A relativistic kinetic energy with a cubic-plus-quartic potential in three dimensions

(a) A particle in three dimensions has H = √(p² + M²) + V with M = 1 and V = 9r⁴ + r³/2 (ħ = c = 1). Enclose its lowest energy E₀.
(b) As in (a), with V = 9r⁴ + 2r³.
(c) As in (a), with V = 9r⁴ + 9r³.

Bounds are rounded outwards (lower ones down, upper ones up), and Kato's constant is rounded down. Gaps and percentages come from the rounded numbers as printed.

(a) As e^(−t|p|) preserves positivity, Barta's |p| ≥ (|p|φ)/φ holds for φ > 0. On the Poisson kernel b(b² + r²)^(−2), and on its integral over b, |p| acts as −∂/∂b. By Cauchy–Schwarz, √(p² + M²) ≥ k|p| + M√(1 − k²) for 0 ≤ k ≤ 1.

Kato's inequality has the constant 2/π > 5/8 here, so |p| ≥ (5/8)/r. With k = 4/5 and U = V + (4/5)((5/8)/r),
  r(U − 3/2) = 9r⁵ + r⁴/2 − 3r/2 + 1/2 = (r − 5/12)²(9r³ + 8r² + 245r/48 + 275/96) + 7r/6912 + 37/13824 ≥ 0
so E₀ ≥ 3/2 + 3/5 = 21/10 = 2.1.

φ = (1/4 + r²)^(−1) gives |p| ≥ 1/(1/4 + r²). With k = 12/13 and U = V + (12/13)(1/(1/4 + r²)),
  (4r² + 1)(U − 19/8) = 36r⁶ + 2r⁵ + 9r⁴ + r³/2 − 19r²/2 + 137/104 = r(r − 1/2)²(36r³ + 38r² + 38r + 29) + 10(r − 29/80)² + 27/8320 ≥ 0
so E₀ ≥ 19/8 + 5/13 = 287/104 > 2.75.

φ = (25/64 + r²)^(−2) gives |p| ≥ (15/8 − 8r²/5)/(25/64 + r²). With k = 12/13 and U = V + (12/13)((15/8 − 8r²/5)/(25/64 + r²)),
  (64r² + 25)(U − 27/10) = 576r⁶ + 32r⁵ + 225r⁴ + 25r³/2 − 17376r²/65 + 1125/26 = r(r − 1/2)²(576r³ + 608r² + 689r + 1099/2) + (28581/260)(r − 5/8)² + 7r/208 + 1095/3328 ≥ 0
so E₀ ≥ 27/10 + 5/13 = 401/130 > 3.08.

Upper bound. The state ψ = e^(−a²r²/2) has ⟨H⟩ ≤ √(3a²/2 + 1) + 135/(4a⁴) + 2/(√π·a³), by concavity of the root. That is least near a = 2.62, and a = 5/2 gives E₀ ≤ √166/4 + 108/125 + 16/(125√π) < 4.16.

So 3.08 ≤ E₀ ≤ 4.16, a gap of 37% of the height above M + min V (2.92). Numerically (uncertified) E₀ ≈ 3.917. On the same scale the lower bounds 2.10, 2.75 and 3.08 miss it by 62%, 40% and 29%, and the upper by 8.3%.

(b) Kato's inequality has the constant 2/π > 5/8 here, so |p| ≥ (5/8)/r. With k = 4/5 and U = V + (4/5)((5/8)/r),
  r(U − 3/2) = 9r⁵ + 2r⁴ − 3r/2 + 1/2 = r(r − 1/3)²(9r² + 8r + 13/3) + 2(r − 1/2)² + r/54 ≥ 0
so E₀ ≥ 3/2 + 3/5 = 21/10 = 2.1.

φ = (9/25 + r²)^(−1) gives |p| ≥ (6/5)/(9/25 + r²). With k = 12/13 and U = V + (12/13)((6/5)/(9/25 + r²)),
  (25r² + 9)(U − 62/25) = 225r⁶ + 50r⁵ + 81r⁴ + 18r³ − 62r² + 1746/325 = (r − 2/5)²(225r⁴ + 230r³ + 229r² + 822r/5 + 822/25) + 906/8125 ≥ 0
so E₀ ≥ 62/25 + 5/13 = 931/325 > 2.86.

φ = (4/9 + r²)^(−2) gives |p| ≥ (2 − 3r²/2)/(4/9 + r²). With k = 12/13 and U = V + (12/13)((2 − 3r²/2)/(4/9 + r²)),
  (9r² + 4)(U − 29/10) = 81r⁶ + 18r⁵ + 36r⁴ + 8r³ − 5013r²/130 + 326/65 = r(r − 1/2)²(81r³ + 99r² + 459r/4 + 98) + (31981/1040)(r − 2/5)² + 131r/1300 + 619/6500 ≥ 0
so E₀ ≥ 29/10 + 5/13 = 427/130 > 3.28.

Upper bound. The state ψ = e^(−a²r²/2) has ⟨H⟩ ≤ √(3a²/2 + 1) + 135/(4a⁴) + 8/(√π·a³), by concavity of the root. That is least near a = 2.71, and a = 8/3 gives E₀ ≤ √105/3 + 10935/16384 + 27/(64√π) < 4.33.

So 3.28 ≤ E₀ ≤ 4.33, a gap of 34% of the height above M + min V (3.09). Numerically (uncertified) E₀ ≈ 4.088. On the same scale the lower bounds 2.10, 2.86 and 3.28 miss it by 64%, 40% and 26%, and the upper by 7.8%.

(c) Kato's inequality has the constant 2/π > 5/8 here, so |p| ≥ (5/8)/r. With k = 12/13 and U = V + (12/13)((5/8)/r),
  r(U − 17/8) = 9r⁵ + 9r⁴ − 17r/8 + 15/26 = r(r − 1/3)²(9r² + 15r + 9) + (13/3)(r − 75/208)² + 45/3328 ≥ 0
so E₀ ≥ 17/8 + 5/13 = 261/104 > 2.50.

φ = (1/4 + r²)^(−1) gives |p| ≥ 1/(1/4 + r²). With k = 12/13 and U = V + (12/13)(1/(1/4 + r²)),
  (4r² + 1)(U − 59/20) = 36r⁶ + 36r⁵ + 9r⁴ + 9r³ − 59r²/5 + 193/260 = (r − 1/3)²(36r⁴ + 60r³ + 45r² + 97r/3 + 169/45) + (r − 49/90)² + 251/8775 ≥ 0
so E₀ ≥ 59/20 + 5/13 = 867/260 > 3.33.

φ = (9/25 + r²)^(−2) gives |p| ≥ (9/5 − 5r²/3)/(9/25 + r²). With k = 24/25 and U = V + (24/25)((9/5 − 5r²/3)/(9/25 + r²)),
  (25r² + 9)(U − 18/5) = 225r⁶ + 225r⁵ + 81r⁴ + 81r³ − 130r² + 54/5 = (r − 2/5)²(225r⁴ + 405r³ + 369r² + 1557r/5 + 1452/25) + 2(r − 21/25)² + 12/125 ≥ 0
so E₀ ≥ 18/5 + 7/25 = 97/25 = 3.88.

Upper bound. The state ψ = e^(−a²r²/2) has ⟨H⟩ ≤ √(3a²/2 + 1) + 135/(4a⁴) + 36/(√π·a³), by concavity of the root. That is least near a = 3.07, and a = 3 gives E₀ ≤ √58/2 + 5/12 + 4/(3√π) < 4.98.

So 3.88 ≤ E₀ ≤ 4.98, a gap of 30% of the height above M + min V (3.71). Numerically (uncertified) E₀ ≈ 4.708. On the same scale the lower bounds 2.50, 3.33 and 3.88 miss it by 60%, 37% and 22%, and the upper by 7.3%.